Delsarte–Yudin bounds for 10 pure states on ℂP² with the soft-core repulsion 1/(1 + (r/0.8)⁶)

N = 10 pure states of a system with 3 levels act as classical particles. Unit vectors x and y have the distance r = √(1 − |⟨x,y⟩|²). The energy E sums 1/(1 + (r/0.8)⁶) over all 45 pairs, and E₀ is its minimum. Particles may coincide.

Bounds, including those on the energy's second difference in N, are rounded outwards (lower ones down, upper ones up). Gaps and the slack on the trial come from the printed bounds.

Write 1/(1 + (r/0.8)⁶) as f(t), with t = |⟨x,y⟩|². The zonal polynomials of ℂP² are P₁ = (3t − 1)/2, P₂ = (10t² − 8t + 1)/3, P₃ = (35t³ − 45t² + 15t − 1)/4, P₄ = (126t⁴ − 224t³ + 126t² − 24t + 1)/5, P₅ = (462t⁵ − 1050t⁴ + 840t³ − 280t² + 35t − 1)/6, … By the addition theorem, each structure factor S_k = 1 + (1/5) Σ_pairs P_k(t) is a sum of squares. For h = Σ c_k P_k,
E = 50 c₀ − 5 h(1) + Σ_pairs (f − h) + 5 Σ_(k≥1) c_k S_k,
so E₀ ≥ 50 c₀ − 5 h(1) if h ≤ f and c₁, c₂, … ≥ 0. Numerically f = 0.496 + 0.674 P₁ + 0.0304 P₂ − 0.211 P₃ − 0.0502 P₄ + 0.0463 P₅ + 0.0234 P₆ + … The negative P₃ term rules out h = f.

Linear programs find h, and interval arithmetic proves h ≤ f. The dual optimum (uncertified) gives a particle w partners at each contact point t, and its first negative S_k shows the least degree worth trying next.
degree | t (w) with w ≥ 0.01 | f(t) | lower bound | next S_k ≤ −0.002 (k ≤ 20) | seconds
1 | 0.194 (8.3), 1 (0.73) | 0.334, 1 | 17.440 | – | 0.05

The best of 300 descents puts the particles on 6 sites, to within r = 0.02: 4 sites holding 2 and 2 sites holding 1. Pairs of sites lie at t = 0.141 (×4), 0.165 (×1), 0.170 (×1), 0.227 (×4), 0.254 (×4), 0.262 (×1). Its S_k start 0.012, 1.4, 2.6, 1.3, 1.9, 2.0. Its verified energy gives 17.440 ≤ E₀ ≤ 17.569. Random positions average 22.333, so the correlation energy (the amount that the upper bound saves) is 4.764. Relative to the correlation energy, the gap is 2.7% at degree 1.

A short certificate is exactly
h = 0.4487 + 0.551 P₁,
with h ≤ f proved on 9 subintervals. It has h(1) = 0.9997 against f(1) = 1, so E₀ ≥ 17.436. Its slack on the trial is 0.133. From unrounded values, S₁ supplies 25.5% of that. The table shares out the rest, assigning the trial's pairs to the nearest local minimum of f − h.
t | P₁ | f | h | pairs | share of slack
0.194 | −0.209 | 0.3336 | 0.3335 | 41 | 73.6%
1 | 1 | 1.0000 | 0.9997 | 4 | 0.9%

The same h gives E₀ ≥ 0.22435N² − 0.49985N for every N.
N | lower | trial's sites × occupancy | upper
8 | 10.359 | 8×1 | 10.485
9 | 13.673 | 9×1 | 13.797
10 | 17.436 | 4×2 + 2×1 | 17.569
11 | 21.6480 | 5×2 + 1×1 | 21.7463
12 | 26.30820 | 6×2 | 26.31747
With the best bounds for 10, this puts E₀(11) − 2E₀(10) + E₀(9) between 0.18 and 0.67.

Must particles come close? If all pairs have r ≥ r₀, h ≤ f is only needed there, and degree 20 gives E ≥ 17.470 for r₀ = 0.1, E ≥ 17.548 for r₀ = 0.2 and E ≥ 17.631 for r₀ = 0.3. The last exceeds the upper bound, so every ground state has a pair with r < 0.3.